Boundary terms in a cluster bound for the spinless t–V model on the comb at n = 3/8

Spinless fermions move on an infinite one-dimensional lattice with sites A and B in each cell. Each cell's bonds, with the far end's cell offset in brackets, are of two types:
  α (backbone): A–A(1), with t = 1, V = 1
  β (teeth): A–B, with t = 0.5, V = 0.5
Coordination numbers are 3 for A, and 1 for B.

  H = Σ_bonds [−t T_ij + V n_i n_j],

with T_ij = c†_i c_j + h.c. and n_i = c†_i c_i. There are n = 3/8 fermions per site, or 3/4 per cell, and e is the ground-state energy per site.

Take the cluster A0 A1 A2 A3 B3 A4 A5 A6, with sites numbered 1 to 8 in that order. Sites are named by position, so B1 is site B of cell 1. Which equalities between the means of equivalent operators raise its lower bound on e most, once the weights of H's own terms are optimized?

Bounds are rounded outwards (lower ones down, upper ones up). Gaps and percentages come from the printed numbers.

Averaging a ground state over the lattice's symmetries keeps its energy and gives equivalent terms equal means. So if a cluster operator h has the same total coefficient, for each type of term, as one cell of H − μ Σ n_i, then 2e − 0.75μ = ⟨h⟩, which is at least the lowest level λ of h over all sectors of particle number. Each bound has its own best μ, and a cluster's means refer to a mixture of the lowest states of h with the right density. The cluster has the bonds α 12 23 34 46 67 78, β 45. Equal weights give
  h = −(1/6)(T_12 + T_23 + T_34 + T_46 + T_67 + T_78) − 0.5 T_45 + (1/6)(n_1 n_2 + n_2 n_3 + n_3 n_4 + n_4 n_6 + n_6 n_7 + n_7 n_8) + 0.5 n_4 n_5 − μ[(1/7)(n_1 + n_2 + n_3 + n_4 + n_6 + n_7 + n_8) + n_5],
and e ≥ −0.48610 at μ ≈ −0.19. The largest sector has 70 states. Some of the means that should agree are (uncertified)
  T_12 0.839, T_23 0.532, T_34 0.290;
  n_1 n_2 0.001, n_2 n_3 0.019, n_3 n_4 0.068;
  n_1 0.340, n_2 0.523, n_3 0.177, n_4 0.545.
The optimized weights, at μ = 0.15, round to
  h = −0.04(T_23 + T_67)/2 − 0.96(T_34 + T_46)/2 − 0.5 T_45 + 0.01(n_1 n_2 + n_7 n_8)/2 + 0.21(n_2 n_3 + n_6 n_7)/2 + 0.78(n_3 n_4 + n_4 n_6)/2 + 0.5 n_4 n_5 − 0.02(n_2 + n_7)/2 − 0.24(n_3 + n_6)/2 + 0.11 n_4 − 0.15 n_5.
With 0, 1, 2, … fermions the lowest levels are about 0.00, −0.862, −0.868, −0.871, −0.869, −0.867, −0.78, −0.66, 1.20. The proved minimum gives e ≥ [−0.87073 + 0.15 × 0.75]/2 ≥ −0.37912. A separate certificate, not shown, has less rounded coefficients, and its own minimum over all particle numbers gives −0.37760.

Upper bounds come from trial states. Uncorrelated sites, filled at random, have energy 27/256. A Hartree–Fock state with about equal densities on equivalent sites gives e ≤ −0.32840. Matrix-product states of bond dimension 16, 40 and 100 give e ≤ −0.33452, −0.33474 and −0.33476. A gap is the distance from a lower bound to −0.33476, relative to the energy 27/256 + 0.33476 ≈ 0.44023 gained over the uncorrelated sites.

If operators F and G are equivalent in the lattice, a multiple of F − G may be added to h, and the best one forces ⟨F⟩ = ⟨G⟩. Below, operators are averaged over the permutations generated by (1 8)(2 7)(3 6). For the five types of operator whose means disagree most, among simple ones on up to three orbitals, imposing just the most violated relation gives
  T_16 − T_27, with mean 0.452: e ≥ −0.37708;
  T_13 − T_24, with mean 0.300: e ≥ −0.37401;
  T_14 − T_26, with mean 0.276: e ≥ −0.37471;
  n_3 T_16 − n_4 T_27, with mean 0.189: e ≥ −0.37714;
  n_2 T_38 − n_1 T_27, with mean 0.179: e ≥ −0.37718.
Each step below makes such trials and keeps the best, reoptimizing all coefficients. An arrow is a translation, and ~ another symmetry.
step | F | G | their sites | ⟨F⟩, ⟨G⟩ before | both after | lower bound | its rise as a share of the starting gap
1 | T_13 | T_24 | A0 A2 → A1 A3 | 0.325, 0.025 | 0.061 | −0.37401 | 8.4%
2 | T_14 | T_26 | A0 A3 → A1 A4 | −0.020, −0.289 | −0.069 | −0.37221 | 4.2%
3 | n_3 n_6 | n_1 n_3 | A2 A4 → A0 A2 | 0.177, 0.106 | 0.159 | −0.37117 | 2.4%
4 | n_4 T_16 | n_3 T_27 | A3 A0 A4 ~ A2 A1 A5 | 0.088, 0.039 | 0.068 | −0.37082 | 0.8%
5 | n_2 T_36 | n_4 T_13 | A1 A2 A4 ~ A3 A0 A2 | 0.047, 0.033 | 0.034 | −0.37057 | 0.6%
6 | n_3 T_67 | n_2 T_46 | A2 A4 A5 → A1 A3 A4 | 0.217, 0.194 | 0.197 | −0.37037 | 0.5%
7 | T_36 | T_13 | A2 A4 → A0 A2 | 0.069, 0.054 | 0.055 | −0.37028 | 0.2%
8 | n_4 T_17 | n_3 T_17 | A3 A0 A5 ~ A2 A0 A5 | 0.126, 0.116 | 0.125 | −0.37025 | 0.1%
9 | n_1 T_46 | n_3 T_78 | A0 A3 A4 → A2 A5 A6 | 0.198, 0.187 | 0.196 | −0.37020 | 0.1%

At step 3 the largest mismatch, 0.157 between T_16 and T_27, would have gained 0.00049, against 0.00104 for the one kept.

Optimizing the weights of H's terms imposes 7 relations and gives −0.37760. Whole families add to that:
family | more relations | lower bound | share of that gap closed
+ n_k T_ij | 30 | −0.37015 | 17%
+ T_ij | 4 | −0.37132 | 15%
+ n_k n_i n_j | 10 | −0.37378 | 8.9%
+ n_i n_j | 4 | −0.37641 | 2.8%
+ the families on up to two orbitals together | 8 | −0.37064 | 16%
+ the families on up to three orbitals together | 48 | −0.36988 | 18%
The single families' largest mismatches at the optimized weights are n_3 T_16 0.013 against n_4 T_27 −0.176; T_16 0.041 against T_27 −0.411; n_1 n_4 n_7 0.083 against n_1 n_3 n_7 0.039; n_3 n_6 0.185 against n_1 n_3 0.112.
The last row took 0.7 s from a warm start, and the nine chosen relations reach 96% of its gain over their starting point.

The gap 0.03512 of the best bound splits among the terms of H by the difference of their uncertified means:
term | coefficient per site | mean in the bound | in the best trial state | part of the gap
T_ij on α bonds | −0.5 | 0.4985 | 0.4958 | 0.001
n_i n_j on α bonds | 0.5 | 0.0651 | 0.0703 | 0.003
T_ij on β bonds | −0.25 | 0.6417 | 0.5404 | 0.025
n_i n_j on β bonds | 0.25 | 0.0291 | 0.0523 | 0.006

Result: −0.36988 ≤ e ≤ −0.33476, a gap of 8.0%. The lower bound comes from adding the families on up to three orbitals together, by a separate certificate that is not shown. The best mean-field energy found, −0.32840, is too high by 0.00636 to 0.04148.